Bottom of the lowest band, from local energies, in a hexagonal lattice with plane group p3

A particle in the infinite continuum has H = −∇² + V, where

V = 4 C₁ − 3 C₂
C₁ = sin(2x − y) − sin(x − 2y) − sin(x + y)
C₂ = sin(3x − y) − sin(2x − 3y) − sin(x + 2y)

The coordinates are the phases bᵢ·r of the cell's reciprocal basis, so ∇² = ∂x² + ∂x∂y + ∂y², with energies in units of ħ²b₁²/2m. Reciprocal vectors G = (h, j) have integer entries, and |G|² = h² + hj + j². Bound the least energy E₀, which is measured from V's mean.

Bounds are rounded outwards (lower ones down, upper ones up). Percentages come from the printed numbers.

Term by term V ≥ −(4×3 + 3×3) = −21, and subdividing the cell proves V ≥ v = −14.5. To improve on E₀ ≥ −14.5, write H = (∇ + ∇S)†·(∇ + ∇S) + ε, with S real and periodic. Here ε = V + ∇²S − |∇S|² is the local energy of exp(−S). The first term is nonnegative and annihilates exp(−S), so min ε ≤ E₀ ≤ max ε (Barta).

Build S from C₁ and C₂. Each symmetrized wave C below has −∇²C = tC, so its coefficient in ∇Cᵢ·∇Cⱼ is that in CᵢCⱼ times (tᵢ + tⱼ − t)/2.

wave | t | size at most
C₁ | 3 | 3
C₂ | 7 | 3
C₃ = cos x + cos y + cos(x − y) | 1 | 3
C₄ = cos(2x − y) + cos(x − 2y) + cos(x + y) | 3 | 3
C₅ = cos 2x + cos 2y + cos(2x − 2y) | 4 | 3
C₆ = cos(3x − y) + cos(2x − 3y) + cos(x + 2y) | 7 | 3
C₇ = cos(3x − 2y) + cos(2x + y) + cos(x − 3y) | 7 | 3
C₈ = cos 3x + cos 3y + cos(3x − 3y) | 9 | 3
C₉ = cos(4x − 2y) + cos(2x − 4y) + cos(2x + 2y) | 12 | 3
C₁₀ = cos(4x − 3y) + cos(3x + y) + cos(x − 4y) | 13 | 3
C₁₁ = cos 4x + cos 4y + cos(4x − 4y) | 16 | 3
C₁₂ = cos(5x − 2y) + cos(3x − 5y) + cos(2x + 3y) | 19 | 3
C₁₃ = cos(5x − 4y) + cos(4x + y) + cos(x − 5y) | 21 | 3
C₁₄ = cos(6x − 2y) + cos(4x − 6y) + cos(2x + 4y) | 28 | 3

C₁² = 3/2 − C₄ + C₈ − (1/2) C₉, so |∇C₁|² = 9/2 − (3/2) C₄ − (3/2) C₈ + (3/2) C₉
C₁C₂ = (1/2) C₃ − (1/2) C₅ − (1/2) C₇ + (1/2) C₁₀ + (1/2) C₁₁ − (1/2) C₁₂, so ∇C₁·∇C₂ = (9/4) C₃ − (3/2) C₅ − (3/4) C₇ − (3/4) C₁₀ − (3/2) C₁₁ + (9/4) C₁₂
C₂² = 3/2 − C₆ + C₁₃ − (1/2) C₁₄, so |∇C₂|² = 21/2 − (7/2) C₆ − (7/2) C₁₃ + (7/2) C₁₄

For S = s₁C₁ + s₂C₂, ε has mean −4.5 s₁² − 10.5 s₂², and its terms include C₁ times 4 − 3 s₁ and C₂ times −3 − 7 s₂.

The coefficients 4/3 and −3/7 would make ∇²S cancel V. Tuned for a term-by-term estimate, S = −0.25 C₂ gives
ε = −0.65625 + 4 C₁ − 1.25 C₂ + 0.21875 C₆ + 0.21875 C₁₃ − 0.21875 C₁₄.
The waves add up to at most 17.719 in size, so E₀ ≥ −18.38, which is no better than v.

Tuned for the true minimum, S = 0.4 C₁ − 0.23 C₂ gives
ε = −1.27545 + 2.8 C₁ − 1.39 C₂ + 0.414 C₃ + 0.24 C₄ − 0.276 C₅ + 0.18515 C₆ − 0.138 C₇ + 0.24 C₈ − 0.24 C₉ − 0.138 C₁₀ − 0.276 C₁₁ + 0.414 C₁₂ + 0.18515 C₁₃ − 0.18515 C₁₄.
Subdivision proves −8.80 ≤ ε ≤ 8.7 everywhere.

Since min ε is concave in S, it can be maximized numerically, and then proved by subdivision. The listed waves join S in order of their terms' sizes in the last ε above. The shortfall is measured from the upper end of −7.072 ≤ E₀ ≤ −7.071, which Ritz's method and a Schur complement give in 413 fully symmetric functions (the ground state is positive, so it has that symmetry).

waves in S | rounded coefficients of C₁, C₂ | E₀ ≥ | relative shortfall | time
C₁ and C₂ | 0.40, −0.24 | −8.78 | 24% | 35 ms
+ C₃, C₁₂ | 0.39, −0.20 | −8.74 | 24% | 76 ms
+ C₄, C₅, C₁₁ | 0.52, −0.27 | −8.14 | 15% | 80 ms
+ C₆, C₇, C₈, C₉, C₁₀, C₁₃, C₁₄ | 0.55, −0.27 | −7.47 | 5.6% | 0.1 s
+ 14 more from the previous row's ε | 0.56, −0.33 | −7.26 | 2.7% | 0.7 s

The dual of the first row minimizes the energy over densities subject only to the uncertainty relation ⟨−∇²⟩ ≥ (9/4) ⟨C₁⟩²/⟨9/2 − (3/2) C₄ − (3/2) C₈ + (3/2) C₉⟩ and those for other mixtures of C₁ and C₂. These means are uncertified:

mean of | relaxed density | ground state
C₁ | −1.7 | −1.7
C₂ | 1.3 | 1.1
−∇² | 2.1 | 3.2

Second-order perturbation theory gives −4²×(3/2)/3 − 3²×(3/2)/7 ≈ −9.929, which is provably too low, by about 40% of |E₀|.